The Neumann gap of a polyomino of 21 squares

· A · · · · · ·
· B · · · · · ·
· C D E · · · ·
· F G H · · · ·
I J K L M N O P
Q R S T · · · ·
· · U · · · · ·

With ∂ψ/∂n = 0 on the boundary of these 21 unit squares, the continuum −∇² has λ₁ = 0. Bound λ₂. How good are the upper bounds from its area and moments?

Bounds are rounded outwards (lower ones down, upper ones up). Widths and ratios come from the printed bounds.

Let m be the mean of ψ on a square. Over adjacent pairs, Σ(m − m′)² ≤ ∫|∇ψ|², and the variance within the squares is at most ∫|∇ψ|²/π². Adding the variances between and within them gives 1/λ₂ ≤ 1/a + 1/π², where a is the gap of the squares' graph Laplacian.

Dropping CF, EH, FJ, HL, QR, RS and ST leaves a tree. Join every pair of squares by its path. By Cauchy–Schwarz, 21/a is at most the largest total length of the paths through one link.

link | smaller side | sizes | each side's summed distances to it | total length
GK | ABCDEFGH | 8, 13 | 14, 28 | 8×13 + 13×14 + 8×28 = 510
KL | LMNOPT | 6, 15 | 11, 33 | 6×15 + 15×11 + 6×33 = 453
DG | ABCDE | 5, 16 | 7, 43 | 5×16 + 16×7 + 5×43 = 407
LM | MNOP | 4, 17 | 6, 49 | 4×17 + 17×6 + 4×49 = 366
MN | NOP | 3, 18 | 3, 66 | 3×18 + 18×3 + 3×66 = 306
JK | IJQR | 4, 17 | 4, 42 | 4×17 + 17×4 + 4×42 = 304
CD | ABC | 3, 18 | 3, 60 | 3×18 + 18×3 + 3×60 = 288
NO | OP | 2, 19 | 1, 84 | 2×19 + 19×1 + 2×84 = 225
BC | AB | 2, 19 | 1, 78 | 2×19 + 19×1 + 2×78 = 213
IJ | IQ | 2, 19 | 1, 60 | 2×19 + 19×1 + 2×60 = 177
KS | SU | 2, 19 | 1, 47 | 2×19 + 19×1 + 2×47 = 151
OP | P | 1, 20 | 0, 103 | 20 + 103 = 123
AB | A | 1, 20 | 0, 97 | 20 + 97 = 117
IQ | Q | 1, 20 | 0, 79 | 20 + 79 = 99
SU | U | 1, 20 | 0, 66 | 20 + 66 = 86
DE | E | 1, 20 | 0, 65 | 20 + 65 = 85
JR | R | 1, 20 | 0, 62 | 20 + 62 = 82
LT | T | 1, 20 | 0, 58 | 20 + 58 = 78
FG | F | 1, 20 | 0, 54 | 20 + 54 = 74
GH | H | 1, 20 | 0, 54 | 20 + 54 = 74

So a ≥ 7/170 and λ₂ ≥ 0.0410. The full Laplacian has the diagonal (1, 2, 3, 3, 2, 3, 4, 3, 2, 4, 4, 4, 2, 2, 2, 1, 2, 3, 4, 2, 1). With 0.116 taken off it, the pivots are 0.884, 0.753, 1.56, 2.24, 1.44, 2.00, 2.35, 1.28, 1.88, 2.44, 2.18, 1.65, 1.28, 1.10, 0.975, −0.141, 1.20, 0.942, 1.47, 1.57, 0.030. Only P's is negative, so a > 0.116 and λ₂ ≥ 0.114. From above, try a bilinear ψ with these corner values:

 · −7 −7  ·  ·  ·  ·  ·  ·
 · −7 −7  ·  ·  ·  ·  ·  ·
 · −6 −5 −3 −3  ·  ·  ·  ·
 · −4 −4 −3 −2  ·  ·  ·  ·
−4 −4 −3 −2  1  9 15 19 20
−4 −4 −3 −1  2  9 15 19 20
−4 −4 −2 −1  0  ·  ·  ·  ·
 ·  · −2 −2  ·  ·  ·  ·  ·

Summed from A to U, ∫|∇ψ|² = (0 + 16 + 16 + 16 + 4 + 4 + 12 + 52 + 0 + 6 + 16 + 60 + 340 + 216 + 96 + 6 + 0 + 16 + 16 + 34 + 4)/6 = 155, ∫ψ² = (1764 + 1414 + 820 + 514 + 274 + 508 + 330 + 106 + 576 + 444 + 190 + 30 + 1162 + 5292 + 10452 + 13692 + 576 + 388 + 118 + 16 + 112)/36 = 6463/6 and ∫ψ = 1/2. Without its mean, ψ gives λ₂ ≤ 0.144. On triangles of diameter h, Crouzeix–Raviart elements with Liu's correction, and conforming linear ones, give these lower and upper bounds:

h | edges | lower | upper | width/upper | time
1 | 141 | 0.122 | 0.141 | 13% | 9 ms
1/2 | 534 | 0.1278 | 0.1351 | 5.4% | 20 ms
1/4 | 2076 | 0.1299 | 0.1328 | 2.2% | 40 ms
1/8 | 8184 | 0.1307 | 0.1319 | 0.91% | 0.3 s (also bounding λ₃ to λ₆)

From the picture's lower left corner, the centroid is (121/42, 125/42), the variances of x and y are 5939/1764 and 3779/1764, and their covariance is −185/441. So 3x − y, less its mean, gives λ₂ ≤ 0.287, which is 2.2 times the table's 0.1319. The disc of equal area (Szegő–Weinberger) gives 1.8412²π/21 ≤ 0.508, or 3.9 times.